Contact forces on a line: energy bounds for AAABC with masses 1 : 4 : 3

Particles on a continuous line, at zero total momentum, have H = Σpᵢ²/2mᵢ − Σgᵢⱼ δ(xᵢ − xⱼ), with ħ = 1, masses m_A = 1, m_B = 4 and m_C = 3, and couplings g_AA = 0, g_AB = 1, g_AC = 1 and g_BC = −1. Like particles are bosons. Bound the bottom E of the spectrum of AAABC, and test its stability.

Bounds given as decimals are rounded outwards (lower ones down, upper ones up), and decimal values of ε down. Percentages come from the printed numbers.

Pairs. If the kinetic energy is shared out as Σaᵢⱼpᵢⱼ², with pᵢⱼ conjugate to xᵢ − xⱼ, each attractive pair contributes at least −g²/4a. With μ the reduced mass, the naive a = 1/(8μ) drops the pairs' overall motion, and Hall and Post's a = (mᵢ + mⱼ)/(2μΣm) does not. Their optimized version also mixes spectators' momenta into each pᵢⱼ (particles are numbered alphabetically). Percentages are gaps to the best upper bound, relative to its size.
The attractive pairs AB and AC get a = (5/32, 1/6) and E ≥ 3 × (−8/5) + 3 × (−3/2) = −93/10 (283%), or a = (5/16, 4/15) and E ≥ 3 × (−4/5) + 3 × (−15/16) = −417/80 (114%). With p₁₄ = (p₁ − p₄)/2 − (53/180)(p₂ + p₃) − (31/180)p₅ and p₁₅ = (p₁ − p₅)/2 − (49/188)(p₂ + p₃) − (27/188)p₄, the shares can be a = (0.4036, 0.4234), rounded down, and E ≥ −3.630 (49%).

Orderings. Cut space into the orderings of the particles, and split each contact's g into shares y and y′ for the two orderings that meet there. In one ordering, give the particles numbers u that step up by y from left to right. Completing the squares |∂ᵢΨ + 2mᵢuᵢΨ|², with Σmu shifted to 0, absorbs those shares and leaves the energy ε = −2[Σmu² − (Σmu)²/Σm], so E ≥ min ε. One choice is y = g/2. Another is Barta's, 2mᵢuᵢ = −∂ᵢ ln ψ for ψ = exp(−Σκᵢⱼ|xᵢ − xⱼ|) with κ = μg, and then ε is ψ's local energy. Mirror images are counted together.
Here κ = 0 (AA), 4/5 (AB), 3/4 (AC) and −12/7 (BC).
ordering | ε for y = g/2 | 2mu from ψ | its ε
AAABC | −6/5 | −31/20, −31/20, −31/20, 144/35, 15/28 | −5.768
AAACB | −21/20 | −31/20, −31/20, −31/20, 111/28, 24/35 | −6.282
AABAC | −25/4 | −31/20, −31/20, 88/35, 1/20, 15/28 | −3.242
AABCA | −5/4 | −31/20, −31/20, 88/35, −27/28, 31/20 | −4.549
AACAB | −141/20 | −31/20, −31/20, 69/28, −1/20, 24/35 | −3.475
AACBA | −6/5 | −31/20, −31/20, 69/28, −32/35, 31/20 | −4.721
ABAAC | −101/20 | −31/20, 32/35, 1/20, 1/20, 15/28 | −1.357
ABACA | −149/20 | −31/20, 32/35, 1/20, −27/28, 31/20 | −2.664
ACAAB | −109/20 | −31/20, 27/28, −1/20, −1/20, 24/35 | −1.418
BAAAC | −69/20 | −24/35, 1/20, 1/20, 1/20, 15/28 | −0.111
Halving is limited by ABACA, where u = (0, 1/2, 1, 3/2, 2) and E ≥ −2[51/4 − (19/2)²/10] = −149/20 (206%). Barta's choice is limited by AAACB, and gives E ≥ −6.282 (158%).

Best shares. Maximizing min ε, with y + y′ ≥ g at each contact, is a convex problem, whose solution is rounded here. The last column compares its multipliers with the orderings' probabilities in the best one-term trial state, each rounded so that they add up to 1.
ordering | y | ε | probability
AAABC | 0, 0, 0.9, −0.38 | −2.778 | 0.073 / 0.039
AAACB | 0, 0, 0.96, −0.48 | −2.765 | 0.076 / 0.035
AABAC | 0, 0.73, 0.1, 0.22 | −2.734 | 0.090 / 0.092
AABCA | 0, 0.83, −0.47, 0.78 | −2.750 | 0.169 / 0.118
AACAB | 0, 0.72, 0.04, 0.25 | −2.739 | 0.083 / 0.078
AACBA | 0, 0.88, −0.5, 0.75 | −2.759 | 0.172 / 0.112
ABAAC | 0.57, 0.27, 0, 0.38 | −2.740 | 0.081 / 0.135
ABACA | 0.65, 0.17, 0.12, 0.62 | −2.726 | 0.143 / 0.174
ACAAB | 0.53, 0.28, 0, 0.35 | −2.751 | 0.074 / 0.122
BAAAC | 0.43, 0, 0, 0.47 | −2.786 | 0.039 / 0.095
So E ≥ −2.786, and with six decimals in y, E ≥ −2.750 (13%, 0.1 s).

Upper bounds. The state exp(−Σ c × gap between neighbours) is continuous if each rate c depends only on the two groups that the gap separates, and an ordering then has weight Π1/c, as does its mirror image.
Barta's ψ has c = 31/20 (A|AABC), 24/35 (B|AAAC), 15/28 (C|AAAB), 31/10 (AA|ABC), 89/140 (AB|AAC), 41/70 (AC|AAB) and 93/20 (BC|AAA), and the weighted mean of its unrounded ε gives E ≤ −1.161. Rates (1.4, 2, 1.8, 2.8, 1.9, 1.8, 4.2) give −2.318, and a sum of six such terms gives −2.431 (2.1 s).

Result. The same method bounds the fragments, whose energies are the break-up thresholds. For the whole cluster, −2.750 ≤ E ≤ −2.431. The thresholds obey E(AABC) ≥ −1.789, E(AAAB) ≥ −1.223, E(AAB) + E(AC) ≥ −1.184 and E(AAC) + E(AB) ≥ −1.163, and the rest are no lower than the last, so AAABC is stable by at least 0.64.